Free energy of the spin-½ transverse-field Ising antiferromagnet on the honeycomb lattice with two types of bond at T = 3/2

The infinite honeycomb lattice has sites A to F in each cell (x,y). With a bare letter meaning cell 0, the bonds of type 1 are the translates of A–B, A–F(0,−1), B–E(1,−1), C–D(−1,0), C–E and D–F; those of type 2 are the translates of A–C, B–D and E–F. Each site has Pauli matrices X, Y, Z, and H is the sum of XᵢXⱼ over bonds of type 1, (1/2) XᵢXⱼ over bonds of type 2 and −2 Zᵢ over sites. Bound f = −T ln tr e^(−H/T) per site.

Bounds are rounded outwards (lower ones down, upper ones up). Gaps and their scale Δ come from the printed numbers, and Δ is rounded up.

Cover the lattice with copies of a tile of N sites. The product of their Gibbs states gives Nf ≤ −T ln tr e^(−H_tile/T) + ⟨cut bonds⟩ (Gibbs–Bogoliubov).

The tile 1 = D, 2 = F, 3 = C(1,0), 4 = E(1,0), 5 = A(0,1), 6 = B(0,1) has the trace e^(8.51) + e^(7.17) + 2e^(6.19) + e^(5.21) + 2e^(4.98) + … ≈ 8173, and the cut bonds average zero, so f ≤ −2.2521.

Now order the sites by y, then x, then letter. Give each a shield, a few earlier sites, and let h be its bonds to earlier sites plus its field. By strong subadditivity, f is at least the mean over sites of ⟨h⟩ − T[S(site and shield) − S(shield)]. Each term alone is at least −T ln λmax(R), where R is e^(−h/T) traced over the site.
A has the earlier neighbour F(0,−1), and R = 4.665. Its shield then grows by E(1,−1), D(−1,0), F(−1,0).
B has the earlier neighbours A, E(1,−1), and R has eigenvalues 4.057 (×2), 6.742 (×2). Its shield then grows by F(1,−1), D(−1,0).
C has the earlier neighbours A, D(−1,0), and R has eigenvalues 4.206 (×2), 5.483 (×2). Its shield then grows by F(−1,0), B.
D has the earlier neighbour B, and R = 4.206. Its shield then grows by C, F(1,−1), E(2,−1).
E has the earlier neighbour C, and R = 4.665. Its shield then grows by D, F(−1,0), E(−1,0).
F has the earlier neighbours E, D, and R has eigenvalues 4.206 (×2), 5.483 (×2). Its shield then grows by F(1,−1), F(−1,0).
So −(1/4) ln(4.665 × 6.742 × 5.483 × 4.206 × 4.665 × 5.483) gives f ≥ −2.46. The Markov entropy decomposition instead minimizes that mean over density matrices that agree wherever their images under H's symmetries overlap, with shields grown to k sites. Its gap to the best tiling's f ≤ −2.2521 is given relative to Δ = 1.24, the most that the best lower bound lets f lie below −T ln 2.
k | unknown averages | f ≥ | gap/Δ | time
1 | 25 | −2.3182 | 5.3% | 0.3 s
2 | 52 | −2.2892 | 3.0% | 0.3 s
3 | 242 | −2.2810 | 2.3% | 0.7 s
4 | 1267 | −2.2783 | 2.1% | 7 s

These are some uncertified averages in the density matrices that attain those bounds, with a dash where none of them holds the sites.
average | k = 1 | k = 2 | k = 4
⟨XX⟩ on A, B | −0.382 | −0.355 | −0.329
⟨XX⟩ on A, C | −0.318 | −0.217 | −0.187
⟨Z⟩ on A | 0.745 | 0.767 | 0.777
⟨XX⟩ on A, E(1,−1) | 0.514 | 0.283 | 0.163
⟨XX⟩ on F(0,−1), E(1,−1) | – | −0.466 | −0.126
⟨XX⟩ on A, D(−1,0) | 0.488 | 0.176 | 0.096
⟨XX⟩ on D, C | – | −0.119 | −0.074

For comparison, the high-temperature series −T ln 2 − (41/16)T⁻¹ + (1121/384)T⁻³ is no bound. It is set beside the bounds on f here.
T | k = 3 ≥ | tiles ≤ | series
6 | −4.574 | −4.563 | −4.572
3 | −2.848 | −2.828 | −2.825
3/2 | −2.281 | −2.252 | −1.883
3/4 | −2.182 | −2.139 | 2.983
3/8 | −2.186 | −2.128 | 48.265